Lowest energy at 3/2 flux quanta per cell in an oblique lattice with plane group p2

A spinless charge in the infinite plane has H = (−i∇ − A)² + V, with

V = 0.4 C₁ + 0.4 C₂
C₁ = cos y
C₂ = cos(x + y)

The coordinates are the phases bᵢ·r of the cell's reciprocal basis, so ∇² = ∂x² + 0.5∂x∂y + 1.25∂y², with energies in units of ħ²b₁²/2m. Reciprocal vectors G = (h, j) have integer entries, and |G|² = h² + 0.5hj + 1.25j². Lengths are in units of 1/b₁. The field B = curl A is uniform, and B times the cell's area is 2π × 3/2. Bound the bottom E₀ of the spectrum.

Bounds are rounded outwards (lower ones down, upper ones up) unless marked ≈, and the factors exp(−X/2) and √(1 − exp(−X)) below are rounded up. Percentages come from the printed numbers.

The cell's area is 4π²/√1.1875, so B ≈ 0.2601526, and without V the Landau levels are (2n + 1)B. Term by term, V ≥ v = −(0.4×1 + 0.4×1) = −0.8. Hence E₀ ≥ B + v ≥ −0.540. By the diamagnetic inequality, E₀ is also at least its value with no field, which plane waves put above −0.093. To mix the two, let K = (−i∇ − A)² ≥ B and write H = 0.4K + (0.6K + V). The bracket is at least the bottom of −0.6∇² + V, which plane waves put above −0.152. So E₀ ≥ 0.4B − 0.152 ≥ −0.048, better than either.

Let P project on the lowest Landau level. It turns a wave exp(iG·r) into exp(−X/2) times a unitary, with X = |G|²/2B. These are the waves of V and V²:

wave | G² | sum of coefficients' sizes ≤ | X | exp(−X/2) ≤
C₁ | 1.25 | 1 | 2.402 | 0.301
C₂ | 2.75 | 1 | 5.29 | 0.072
C₃ = cos x | 1 | 1 | 1.92 | 0.383
C₄ = cos 2y | 5 | 1 | 9.61 | 0.009
C₅ = cos(x + 2y) | 7 | 1 | 13.5 | 0.002
C₆ = cos(2x + 2y) | 11 | 1 | 21.1 | 0.001

So ‖PVP‖ ≤ 0.4×0.301 + 0.4×0.072 = 0.1492. Each wave leaks out of the level with amplitude √(1 − exp(−X)), so the squared coupling to higher levels is at most (0.4×0.954 + 0.4×0.998)² ≤ 0.610. It's also at most ‖PV²P‖, and
V² = 0.16 + 0.16 C₃ + 0.08 C₄ + 0.16 C₅ + 0.08 C₆
makes that at most 0.16 + 0.16×0.383 + 0.08×0.009 + 0.16×0.002 + 0.08×0.001 ≤ 0.223. The two blocks of H are at least B − 0.1492 ≥ 0.1109 and 3B + v ≥ −0.0196. The 2×2 matrix with that diagonal and squared coupling 0.223 gives E₀ ≥ −0.432, which is no improvement. From above, the level's Gaussian state damps each wave by exp(−X). Centred at (0, 1)π, where C₁ ≈ −1.00 and C₂ ≈ −1.00, it gives E₀ ≤ 0.222.

The unitaries for (1, 0) and (0, 1) commute up to exp(±2πi × 2/3), so they reduce to 3×3 clock and shift matrices, times phases exp(iθ₁) and exp(iθ₂). Now let P keep N levels. At each θ, Ritz's method gives an upper bound. Any E < (2N + 1)B + v is a lower one if no eigenvalue falls below it on subtracting [PV²P − (PVP)²]/[(2N + 1)B + v − E] (Schur). The best state's energy is stationary in θ, so a grid of half-spacing δ misses it by at most ½Σ|V(G)|(|h| + |j|)²δ² ≈ 1.00δ², an allowance that the lower bounds include.

N | (2N + 1)B + v | E₀ ≥ | E₀ ≤ | width/(B − E₀) | allowance for θ | time
1 | −0.02 | −0.376 | 0.138 | 254% | 0.0034 | 0.4 s
2 | 0.50 | −0.125 | 0.134 | 128% | 0.0034 | 0.3 s
4 | 1.54 | 0.024 | 0.090 | 33% | 0.00038 | 1.2 s
8 | 3.62 | 0.0556 | 0.0626 | 3.5% | 4.2×10⁻⁵ | 2.8 s
20 | 9.87 | 0.057762 | 0.057831 | 0.034% | 4.2×10⁻⁵ | 6.9 s

So 0.057762 ≤ E₀ ≤ 0.057831, and the lattice lowers the energy by between 0.202321 and 0.202391. The lowest level's upper bound alone finds 60% of the proved 0.202321. At other fields:

flux quanta | B | E₀ | B − E₀
0 | 0 | [−0.093, −0.092] | [0.092, 0.093]
1 | 0.1734 | [0.008, 0.009] | [0.164, 0.166]
3/2 | 0.2601526 | [0.057762, 0.057831] | [0.202321, 0.202391]
4 | 0.6937 | [0.349, 0.350] | [0.343, 0.345]